Extinction rate of a population with splitting, pair annihilation and death by isolation

Each site of an infinite chain is empty (0) or holds a particle (1). Strings of adjacent sites change as follows:
1 → 0 at rate 1
010 → 101 at rate 1.5
11 → 00 at rate 0.75
010 → 000 at rate 1.5
Bound the gap α above the empty state: the supremum of the rates at which the mean particle number decays exponentially from every finite start.

Bounds are rounded outwards (lower ones down, upper ones up). Percentages come from the printed bounds.

Let [w] count the occurrences of a pattern w, with * for any site, and let a prime denote the expected rate of change. Empty sites can be eliminated, as in [10] = [1] − [11]. Then
[1]′ = −[1] − 1.5[11]
[11]′ = −2.75[11] + 3[1*1] − 4.5[111] − 1.5[1*11] − 1.5[11*1] + 3[1111]
[1*1]′ = 1.5[1] − 3[11] − 8[1*1] + 6[111] + 3[1**1] + 0.75[1*11] + 0.75[11*1] − 6[1111] − 1.5[1**11] + 1.5[1*111] − 1.5[11**1] + 1.5[111*1]
[111]′ = −4.5[111] + 1.5[1*11] + 1.5[11*1] − 4.5[1111] − 3[11*11] + 3[11111]

Lower bounds. These equations need not close. It is enough to find a combination F, at least a multiple of the particle number, with F′ ≤ −γF in every finite configuration; then α ≥ γ.
- F = [1] has F′ = −[1] − 1.5[11]. On the configurations 1, 11, 101, 111, 1001, 1011, 1101, 1111, −F′/F is 1.00, 1.75, 1.00, 2.00, 1.00, 1.50, 1.50, 2.13. In general −F′ − F = 1.5[11] ≥ 0, so α ≥ 1.
- F = 30[1] − 12[11] − 5[1*1] + 4[111] = 17[1] + 8[01] + 5[001] + [011] has F′ = −37.5[1] + 3[11] + 4[1*1] + 6[111] − 15[1**1] + 20.25[1*11] + 20.25[11*1] − 24[1111] + 7.5[1**11] − 7.5[1*111] + 7.5[11**1] − 12[11*11] − 7.5[111*1] + 12[11111]. On the configurations 1, 11, 101, 111, 1001, 1011, 1101, 1111, −F′/F is 1.25, 1.50, 1.29, 1.48, 1.50, 1.37, 1.37, 1.46. In general −F′ − 1.25F = 0.75[11] + [111] + 0.75[0011] + 2.25[0101] + 1.5[0111] + 7.5[1001] + 3[1100] + 7.5[00011] + 7.5[01001] + 3[01011] ≥ 0, so α ≥ 1.25.

Upper bounds. Ending the process once its particles span more than 3 sites only speeds the decay. The shapes 1, 11, 101, 111 then have the generator G = [[−4,0,1.5,0], [2,−2.75,0,0], [5,0,−8,0], [1.5,2,1,−4.5]]. The vector f = (0, 7, 0, 8) has −Gf = (0, 19.25, 0, 22) ≤ 2.75f, so α ≤ 2.75. Widths 2, 4, 6, 9, 12 with f optimized give 2.75, 1.71, 1.419, 1.3605, 1.35362 (the last in 4 s).

An F with F′ ≥ −γF likewise gives α ≤ γ. Linear programs over the patterns up to each length, verified in integers, give:
length | α ≥ | α ≤ | seconds
1 | 1.00 | 2.50 | 0.2
2 | 1.00 | 1.84 | 0.2
3 | 1.262 | 1.53 | 0.2
4 | 1.312 | 1.437 | 0.3
5 | 1.3493 | 1.395 | 0.4
6 | 1.3518 | 1.372 | 0.8
8 | 1.35266 | 1.3571 | 18

So 1.35266 ≤ α ≤ 1.35362, a width of 0.071% of the upper bound. Counts of single sites reach 74% of the upper bound.